Ground-state bootstrap of two capacitively coupled Josephson junctions

Superconducting islands 1 and 2 and the ground, 0, are joined by the junctions 1–0 (area 0.75) and 2–0 (area 0.5). A junction of the default area, 1, has capacitance C and Josephson energy 6, in units of e²/2C. A further capacitance 2C joins 1–2. H = 4nᵀc⁻¹n + V, where c is the capacitance matrix in units of C, nⱼ = −i ∂/∂φⱼ counts Cooper pairs, with no cut-off, and
  V = −4.5 cos φ₁ − 3 cos φ₂.
Bound the ground energy E₀ on both sides.

Bounds, including derived ones, are rounded outwards (lower ones down, upper ones up). Gaps and growth factors come from the printed numbers, and keep two significant digits.

Here c = [2.75, −2; −2, 2.5], so the charging energy is (80n₁² + 128n₁n₂ + 88n₂²)/23. The ground state is invariant under (φ₁, φ₂) → (−φ₁, −φ₂). For an angle θ, write i[H, θ] = 2κm with [θ, m] = i, and V′ = i[m, V]. The stationarity of m sin tθ is the recursion 2κt⟨m cos tθ m⟩ = ⟨V′ sin tθ⟩ − ½κt³⟨cos tθ⟩. For instance, at t = 1:
  θ = φ₁: κ = 80/23, m = n₁ + 0.8n₂, V′ = 4.5 sin φ₁ + 2.4 sin φ₂
    ⟨m cos θ m⟩ = (1035 − 800⟨cos φ₁⟩ − 1035⟨cos 2φ₁⟩ − 552⟨cos(φ₁ + φ₂)⟩ + 552⟨cos(φ₁ − φ₂)⟩)/3200
  θ = φ₂: κ = 88/23, m = (8n₁ + 11n₂)/11, V′ = (36 sin φ₁ + 33 sin φ₂)/11
    ⟨m cos θ m⟩ = (759 − 968⟨cos φ₂⟩ − 828⟨cos(φ₁ + φ₂)⟩ + 828⟨cos(φ₁ − φ₂)⟩ − 759⟨cos 2φ₂⟩)/3872

For a real periodic F, H is the local energy ε = (H exp F)/exp F plus a positive form in the operators ∂ⱼ − ∂ⱼF. Take
  F = 0.6 cos φ₁ + 0.4 cos φ₂
  ∂₁F = −0.6 sin φ₁
  ∂₂F = −0.4 sin φ₂
  ε = (−1072 − 2775 cos φ₁ − 1690 cos φ₂ + 720 cos 2φ₁ + 768 cos(φ₁ + φ₂) − 768 cos(φ₁ − φ₂) + 352 cos 2φ₂)/1150
A sum of squares proves ε ≥ −4.4, so E₀ ≥ −4.4. With more harmonics,
  F = 0.76 cos φ₁ + 0.49 cos φ₂ − 0.04 cos 2φ₁ − 0.02 cos(φ₁ + φ₂) + 0.33 cos(φ₁ − φ₂) − 0.02 cos 2φ₂
  ε = (−90580 − 100568 cos φ₁ − 64948 cos φ₂ + 25892 cos 2φ₁ + 46632 cos(φ₁ + φ₂) − 27464 cos(φ₁ − φ₂) + 8679 cos 2φ₂ − 12160 cos 3φ₁ − 11744 cos(2φ₁ + φ₂) + 16304 cos(2φ₁ − φ₂) − 8588 cos(φ₁ + 2φ₂) + 14566 cos(φ₁ − 2φ₂) − 4312 cos 3φ₂ + 640 cos 4φ₁ + 576 cos(3φ₁ + φ₂) − 1056 cos(3φ₁ − φ₂) + 660 cos(2φ₁ + 2φ₂) + 4933 cos(2φ₁ − 2φ₂) + 304 cos(φ₁ + 3φ₂) − 792 cos(φ₁ − 3φ₂) + 176 cos 4φ₂)/57500
Now ε ≥ −3.57, so E₀ ≥ −3.57.

At level L, an operator O combines products of up to L of V's exponentials, and of up to L − 1 with one nⱼ. Every state has ⟨O†O⟩ ≥ 0, and the ground state is stationary and has ⟨O†[H, O]⟩ ≥ 0 too. The least and greatest ⟨H⟩ that they allow bound E₀, by exactly checked semidefinite duals. The gap is from the lower bound to the best trial energy, relative to the energy gained from V, −E₀ ≈ 3.22.

L | operators | lower, from ⟨O†O⟩ alone | lower | upper | gap | seconds
1 | 7 | −3.84 | −3.67 | none | 0.14 | 0.06
2 | 23 | −3.297 | −3.247 | −1.08 | 0.0081 | 0.2
3 | 51 | −3.240 | −3.22154 | −2.84 | 1.6×10⁻⁴ | 1
4 | 91 | −3.2266 | −3.2210196 | −3.05 | 2.1×10⁻⁶ | 6

Trial states give E₀ ≤ −2.94 (a product state) and E₀ ≤ −3.2210128 (all |nⱼ| ≤ 15). The bootstrap's upper bound can't pass about −3.182, the ground energy with n shifted by (0, 0.5), whose commutators are the same. With constraints left out at level 3:

restriction | lower | distance from the best trial energy grows by
no exponential multiplies an nⱼ | −3.278 | ×110
only multiples of one term's angle | −3.237 | ×30
no product of three exponentials | −3.2238 | ×5.3
no new operator uses φ₁ | −3.239 | ×34
no new operator uses φ₂ | −3.238 | ×32

The constraints bound other means too. The last two columns are uncertified.

mean of | certified at level 3, with ⟨H⟩ ≤ the trial energy | an optimum of ⟨O†O⟩ ≥ 0 at level 1 | product state
cos φ₁ | [0.7010, 0.7052] | 0.71 | 0.67
cos φ₂ | [0.6258, 0.6328] | 0.66 | 0.55
n₁² | [0.429, 0.441] | 0.33 | 0.30
n₁n₂ | [−0.1707, −0.1618] | −0.13 | 0 within 10⁻⁴
n₂² | [0.318, 0.332] | 0.24 | 0.18

O = 0.9 sin φ₁ − sin φ₂ has zero mean, ⟨O[H, O]⟩ ≤ 1.664 and ⟨O²⟩ ≥ 0.422, so E₁ − E₀ ≤ 3.944 (diagonalization gives 2.149). Second-order perturbation theory gives −4.087, which is provably too low. The harmonic approximation min V + ½Σω, with min V ≈ −7.5 and ω ≈ 2.50, 6.93, gives −2.785, which is provably too high.